Two-dimensional H in an anisotropic trap, odd in x: finding a lower bound with a short, complete proof

An electron moves in the xz plane at distance r from a charge 1 fixed at the origin, and at distance ρ from the z axis. A harmonic trap centred on the origin has frequency 0.4 along z and 1 across. E is the lowest level that is odd in x. In atomic units
  H = −∇²/2 + V, with V = −1/r + ρ²/2 + 2z²/25.
A large variational calculation gives a computed E, which guides the searches but is not used in the proofs. The task is to prove a lower bound without a basis set, and to find an upper bound.

The configurations are 0 ≤ ρ ≤ r, and V = −1/r + 2r²/25 + 21ρ²/50. The lowest state is unique and has no nodes beyond those that its symmetry forces, so it is χ times a function of r and ρ², where χ = x. As ∇²χ = 0, ∇²(χf) = χΔf, where Δf = ∇²f + 2∇χ·∇f/χ. Then, off the axis,
  |∇r|² = 1, |∇ρ|² = 1, ∇r·∇ρ = ρ/r, Δr = 3/r, Δρ = 2/ρ.

The local energy of φ = χ exp(−S) is
  W = Hφ/φ = V + ΔS/2 − |∇S|²/2.
For any state ψ of this form, integration by parts gives ⟨ψ|H − W|ψ⟩ = ∫|∇ψ − ψ∇φ/φ|²/2 ≥ 0, so E ≥ inf W (Barta's inequality). Here S must be finite inside the region. It may have cusps, but no kink across a line, which would add a delta function to W. To be checked by hand, the proof must be short, so allow at most 15 terms in the numerator of W minus a constant, as one fraction in r and ρ. Limits are for ε → 0⁺. Proved bounds are rounded outwards.

A beam search adds simple terms to S one at a time, within that limit, with constants sized from the variational calculation. At each step it keeps up to three forms of S, judged by their gap to the computed E and the length of the numerator, and in all it tries about 55. The steps below retrace the winning form, and show in hindsight that all but the last fall short of the final bound. Each new term is compared with others that are picked afterwards, from those that do clearly worse, or from the best few of those that are too long for the search.

Start with S = αr, for which
  W = (3α − 2)/(2r) − α²/2 + 2r²/25 + 21ρ²/50.
A search over simple configurations finds one that bounds inf W from above.
  At r = 1, ρ = 0 (along the axis), W is W₁ = −α²/2 + 3α/2 − 23/25.
So inf W ≤ W₁ = 41/200 − (2α − 3)²/8. Whatever the coefficients, that is at most 0.21.

Some candidates for a term βf, with all the coefficients optimized (computed):
  f | terms in the numerator | best β | inf W
  r² − ρ² | 6 | −0.20 | 0.41
  ρ⁴/r³ | 9 | no gain (meaning under about 1% of what is left to gain)
  r² | 5 | 0.13 | 0.14
  ρ²/r | 7 | 0.23 | 0.38
  ρ²/(3 + r)² | 20 | 3.3 | 0.45
Another candidate within the limit, ln(2 + ρ²), does better at this step. But the winning form has f = r² − ρ², for which Δf = 2, so that S = αr + β(r² − ρ²) and
  W = (3α − 2)/(2r) + β + 2r²/25 + (21 − 100β²)ρ²/50 − (α + 2βr)²/2 + 2βρ²(α + 2βr)/r.
A search over simple configurations finds one that bounds inf W from above.
  At r = 1.5, ρ = 1 (at 42° to the axis), W is W₁ = −α²/2 − 5αβ/3 − 5β²/2 + α + β − 1/15.
So inf W ≤ W₁ = 8/15 − (3α + 5β − 3)²/18 − (10β + 3)²/90. Whatever the coefficients, that is at most 0.54.

Some candidates for a term γf, with all the coefficients optimized (computed):
  f | terms in the numerator | best γ | inf W
  r²ρ²/(1 + r²) | 25 | 0.28 | 0.63
  r²/(3 + r) | 14 | 1.8 | 0.57
  (r² − ρ²)²/r² | 12 | −0.0098 | 0.43
  ρ⁶/r⁵ | 13 | no gain
  ln(2 + ρ²) | 14 | 0.86 | 0.55
  r/(2 + ρ²) | 22 | −1.3 | 0.61
  ρ⁴/r³ | 13 | no gain
  r² | 6 | 0.37 | 0.77
The winning form has f = r², for which Δf = 8, so that S = αr + β(r² − ρ²) + γr².
The optimum has α ≈ 0.667, β ≈ −0.224 and γ ≈ 0.374. To leave room to round the coefficients, aim for E ≥ 0.76.

Round the coefficients to fractions one at a time, optimizing the rest again. Repeat with larger denominators, and keep the shortest proof found. With S = 67r/100 − 9(r² − ρ²)/40 + 3r²/8,
  ∂S/∂r = 67/100 + 3r/10
  ∂S/∂ρ = 9ρ/20
  ΔS = 201/(100r) + 51/20
Multiply W − 0.76 by D = 20000r, which is positive, one part at a time:
  D(V − 0.76) = −20000 − 15200r + 1600r³ + 8400rρ²
  DΔS/2 = 20100 + 25500r
  D|∇S|²/2 = r(67 + 30r)² + 90ρ²(67 + 30r) + 2025rρ²
    = 4489r + 4020r² + 6030ρ² + 900r³ + 4725rρ²
  N = D(W − 0.76) = 100 + 5811r − 4020r² − 6030ρ² + 700r³ + 3675rρ²
Put r = ρ + v, with ρ ≥ 0 and v ≥ 0. Then
  N = 100 + 5811ρ + 5811v − 10050ρ² − 8040ρv − 4020v² + 4375ρ³ + 5775ρ²v + 2100ρv² + 700v³
    = 3(4 + 250ρ + 125v)(6 − 5ρ − 2v)²/5 + 16v(14 − 5v)² + 555ρ(1 − ρ)² + 68/5 + 163v/5 + 12ρv + 52v²/5 + 70ρ³ + 900ρ²v
In the final forms, every term is a product of squares and of factors that are nonnegative in the allowed ranges, so W ≥ 0.76 everywhere, and E ≥ 0.76.

For an upper bound, try ψ = χP exp(−S), with S = αr and P a polynomial. With the parameters optimized (computed), a constant polynomial gives 0.9846.
For one more term in it, eight candidates are tried. The best, and a few of those that do clearly worse, would give:
  ρ²: 0.9075
  r²: 0.8732
  ρ⁴: 0.9488
Keep r².
The other seven are tried for the next term, and are listed in the same way:
  r² − ρ²: 0.8610
  ρ⁴: 0.8486
  r³: 0.8699
  rρ²: 0.8394
  ρ²: 0.8610
Keep rρ².

Take S = 5r/2 and P = 2 + 7r² − 2rρ². By the variational principle E ≤ ⟨WP² + |∇P|²/2⟩/⟨P²⟩, where ⟨X⟩ is the mean of X with weight |χ|² exp(−2S). Here
  W = V + ΔS/2 − |∇S|²/2 = 11/(4r) − 25/8 + 2r²/25 + 21ρ²/50
  P² = 4 + 28r² − 8rρ² + 49r⁴ − 28r³ρ² + 4r²ρ⁴
  |∇P|²/2 = 98r² − 84rρ² + 8r²ρ² + 10ρ⁴
Averaged over directions with weight |χ|², ρ² → 3r²/4, ρ⁴ → 5r⁴/8 and ρ⁶ → 35r⁶/64. The radial integral has the weight r³, with r from 0 to ∞. Every integrand is then a polynomial times an exponential, and ∫rⁿ exp(−kr) = n!/kⁿ⁺¹.
With the exact means, ⟨P²⟩ ≈ 51.014 and ⟨WP² + |∇P|²/2⟩ ≈ 42.872, which proves E ≤ 0.8404.

Together, 0.76 ≤ E ≤ 0.8404, a window of 0.0804.